The band edge of a layered potential

(a) A particle on the line has H = −d²/dx² + V (ħ²/2m = 1). V is periodic, and each period has layers of widths w = (1/2, 1, 1/4) and heights h = (0, 16, 1). Enclose the bottom E₀ of the spectrum.
(b) As in (a), with h = (0, 16, 3).

Bounds are rounded outwards (lower ones down, upper ones up), the free gap is rounded down, and the rank-one test's sum is rounded up. Percentages come from the rounded numbers as printed.

(a) The bottom belongs to a periodic function, and H ≥ V + W′ − W² for any W. The mean of V is μ = (16 + 1/4)/(7/4) = 65/7, an upper bound. With W′ = μ − V, W passes the interfaces at 0, 65/14, −29/14, 0 plus a constant, so centring it gives E₀ ≥ 65/7 − (47/14)² = −389/196 > −1.99, no better than min V.

On one period −d²/dx² ≥ Δ(1 − |1⟩⟨1|), with Δ ≤ 4π²/(Σw)², the free gap, and |1⟩ the normalized constant. By Cauchy–Schwarz, H ≥ E if E < Δ and Σw/(h + Δ − E) ≤ Σw/Δ. Here 64π²/49 > 25/2 = Δ, and E = 5 passes the rank-one test: 1/15 + 2/47 + 1/34 ≤ 0.1387 ≤ 7/50. So E₀ ≥ 5.

For an upper bound let g be periodic with mean zero and g″ = V − μ, so that ∫Vg = −∫g′². At depth t in each layer, the first-order correction is
  g = 155/224 + 5t/4 − 65t²/14: ∫g′² = 6925/4704, ∫g² = 62135/301056
  g = 5/32 − 95t/28 + 47t²/14: ∫g′² = 8839/2352, ∫g² = 60229/250880
  g = 27/224 + 93t/28 − 29t²/7: ∫g′² = 13129/9408, ∫g² = 8227/143360
In all ∫g′² = 8905/1344, ∫g² = 43339/86016 and ∫(V − μ)g² = −58711/75264. So 1 + (4/5)g gives E₀ ≤ 65/7 + (−1781/280 − 58711/117600)/(7/4 + 43339/134400) < 5.98.

So 5.00 ≤ E₀ ≤ 5.98, a gap of 29% of the depth below V's mean (3.38). Numerically (uncertified) E₀ ≈ 5.908. On the same scale the lower bounds −1.99 and 5.00 miss it by 234% and 27%, and the upper bounds 9.29 and 5.98 by 100% and 2.1%.

(b) The mean of V is μ = (16 + 3/4)/(7/4) = 67/7, an upper bound. With W′ = μ − V, W passes the interfaces at 0, 67/14, −23/14, 0 plus a constant, so centring it gives E₀ ≥ 67/7 − (45/14)² = −149/196 > −0.77, no better than min V.

Here 64π²/49 > 25/2 = Δ, and E = 16/3 passes the rank-one test: 3/43 + 6/139 + 3/122 ≤ 0.1376 ≤ 7/50. So E₀ ≥ 16/3 > 5.33.

At depth t in each layer, the first-order correction is
  g = 145/224 + 41t/28 − 67t²/14: ∫g′² = 133/96, ∫g² = 303787/1505280
  g = 41/224 − 93t/28 + 45t²/14: ∫g′² = 387/112, ∫g² = 11209/50176
  g = 17/224 + 87t/28 − 23t²/7: ∫g′² = 1831/1344, ∫g² = 138583/3010560
In all ∫g′² = 397/64, ∫g² = 9651/20480 and ∫(V − μ)g² = −2043/2560. So 1 + g gives E₀ ≤ 67/7 + (−397/64 − 2043/2560)/(7/4 + 9651/20480) < 6.42.

So 5.33 ≤ E₀ ≤ 6.42, a gap of 34% of the depth below V's mean (3.23). Numerically (uncertified) E₀ ≈ 6.340. On the same scale the lower bounds −0.77 and 5.33 miss it by 220% and 31%, and the upper bounds 9.58 and 6.42 by 100% and 2.5%.